The spatial extent of cyanogen from density matrices under an energy cap

Cyanogen, NCCN, is linear, in the order N–C–C–N along z. It has N–C = 1.16 Å and C–C = 1.39 Å. Ĥ is the Coulomb Hamiltonian of 8 electrons (18 more are frozen) in 9 orbitals: 1πu⁴ 1πg⁴ of Hartree–Fock (RHF) in cc-pVDZ, and the lowest 5 of the 7 virtual combinations closest to the STO-3G space. Its rounded integrals define a finite-basis problem, not the continuum one. Energies are in mEh, with totals counted from E(RHF) = −184.603 Eh. The Fock levels are 1πu −595 (61% on C), 1πg −494 (64% on N), 2πu 141 (61% on N), 2πg 394 (64% on C) and 5σu 413 (87% on C). Percentages are uncertified weights of orbitals on sets of like atoms and, below, of vectors in excitations i → a of the RHF determinant (only the largest are listed).

ψ is the lowest of 780 ¹Ag states (in D₂h), and A is the spatial extent, Σr² over the 8 active electrons, about the centre of nuclear charge (in a₀²). Operators are projected on these states. Enclose ⟨A⟩ in ψ by semidefinite programs over the 354 elements of the one- and two-electron density matrices, given the electron number N, the spin S and an upper bound U on the energy. Bounds are rounded outwards. Widths are taken from the printed bounds; other table entries, intermediate steps and diagnostics use unrounded values.

The one-electron matrix of A has the rounded eigenvalues 4.48 (×2), 4.64 (×2), 4.66, 14.45 (×2), 14.46 (×2). Filling the unrounded ones from either end with 4 pairs gives A₋ = 36.4 ≤ A ≤ A₊ = 115.7. Shell by shell, RHF gives 4×8.591 (1πu) + 4×11.099 (1πg) ≈ 78.76. Every state has ⟨O†O⟩ ≥ 0 for O ~ aa (D), a†a† (Q) and a†a (G), and ⟨O†O + OO†⟩ ≥ 0 for aaa (T1) and a†aa (T2). For O ~ a†a that keep its spin and spatial symmetry, the eigenstate ψ also obeys 4 Brillouin equations ⟨[Ĥ, O]⟩ = 0 (B) and, being the lowest, stability, ⟨[O†, [Ĥ, O]]⟩ ≥ 0 (St). So ⟨A⟩ lies between the extremes of A over all density matrices that pass these tests and have ⟨Ĥ⟩ ≤ U; no gap is needed. With U = −164.30, from full CI, verified dual solutions give these intervals, whose widths are in units of 0.156, the distance from RHF's 78.760 to the uncertified true 78.604:
conditions | largest block | seconds | energy ≥ | ⟨A⟩ | width
D and occupations ≤ 2 | 13 | 0.45 | −4007 | [38.3, 115.7] | 500
DQ | 13 | 0.53 | −2290 | [60.3, 93.8] | 210
DQG | 17 | 1.3 | −178 | [75.9, 81.1] | 33
DQG + B | 17 | 1.2 | −178 | [77.9, 79.1] | 7.7
DQG + T1 + T2 | 134 | 33 | −166.3 | [77.6, 79.6] | 13
DQG + T1 + T2 + B | 134 | 31 | −166.3 | [78.39, 78.80] | 2.6

B removes 77% of the DQG width. It cannot raise the energy bound, since the relaxed set is closed under orbital rotations. T1 and T2 take the distance from that bound to U from 13.7 to 2, for which a square-root law predicts a width of 5.2×√(2/13.7) ≈ 2.0; it is 2. Keeping occupations between 0 and 2, DQG + B gives [77.5, 79.3] without D, [77.8, 79.2] without Q and [62.3, 89.7] without G.

On states of this N and S, with the squares O†O sorted by O's spin, the DQG certificates read, with rounded multipliers, A − 75.9 ⪰ 0.0963(U − Ĥ) + squares, whose mean in ψ includes 80% from singlet G, 7.3% from triplet G and 4.5% from triplet D; and 81.1 − A ⪰ 0.0964(U − Ĥ) + squares, whose mean in ψ includes 81% from singlet G, 6.5% from triplet G and 4.9% from triplet D. DQG's extreme one-electron density matrices (uncertified) differ most in:
element | of A | at the minimum | in ψ | at the maximum
1πu–2πu | 4.91 | −0.094 | 0.002 | 0.058
1πg–2πg | 4.66 | −0.040 | −0.003 | 0.072
1πg (one orbital) | 11.1 | 1.904 | 1.922 | 1.911
2πu (one orbital) | 10.34 | 0.105 | 0.086 | 0.100
The minimum has |⟨[Ĥ, O]⟩| = 180 for the rotation of 1πu into 2πu, and a violated doublet T2 condition, led by a†(1πg) a(1πu) a(2πu). The maximum has |⟨[Ĥ, O]⟩| = 190 for the rotation of 1πu into 2πu, and a violated doublet T2 condition, led by a†(1πg) a(1πu) a(2πu).

Looser caps give these intervals, beside the extremes over genuine states under the same cap:
cap U | all ¹Ag states (uncertified) | DQG | DQG + B | DQG + B + St
none | – | [36.4, 115.7] | [39.3, 108.1] | [56.3, 90.9]
0 (RHF) | [69.6, 87.6] | [69.1, 87.9] | [75.4, 81.3] | [75.4, 81.3]
−149.4 (CISD) | [75.9, 81.3] | [74.7, 82.3] | [77.5, 79.4] | [77.5, 79.4]
−164.30 (full CI) | [78.54, 78.67] | [75.9, 81.1] | [77.9, 79.1] | [77.9, 79.1]

Under the RHF and CISD caps, DQG + B gives a narrower interval than perfect knowledge of which density matrices belong to states would. With no cap, B and St leave 44% of DQG's interval, and B alone 87%. Every interval contains the RHF value, 78.7604, so the direction of the correlation shift is not decided.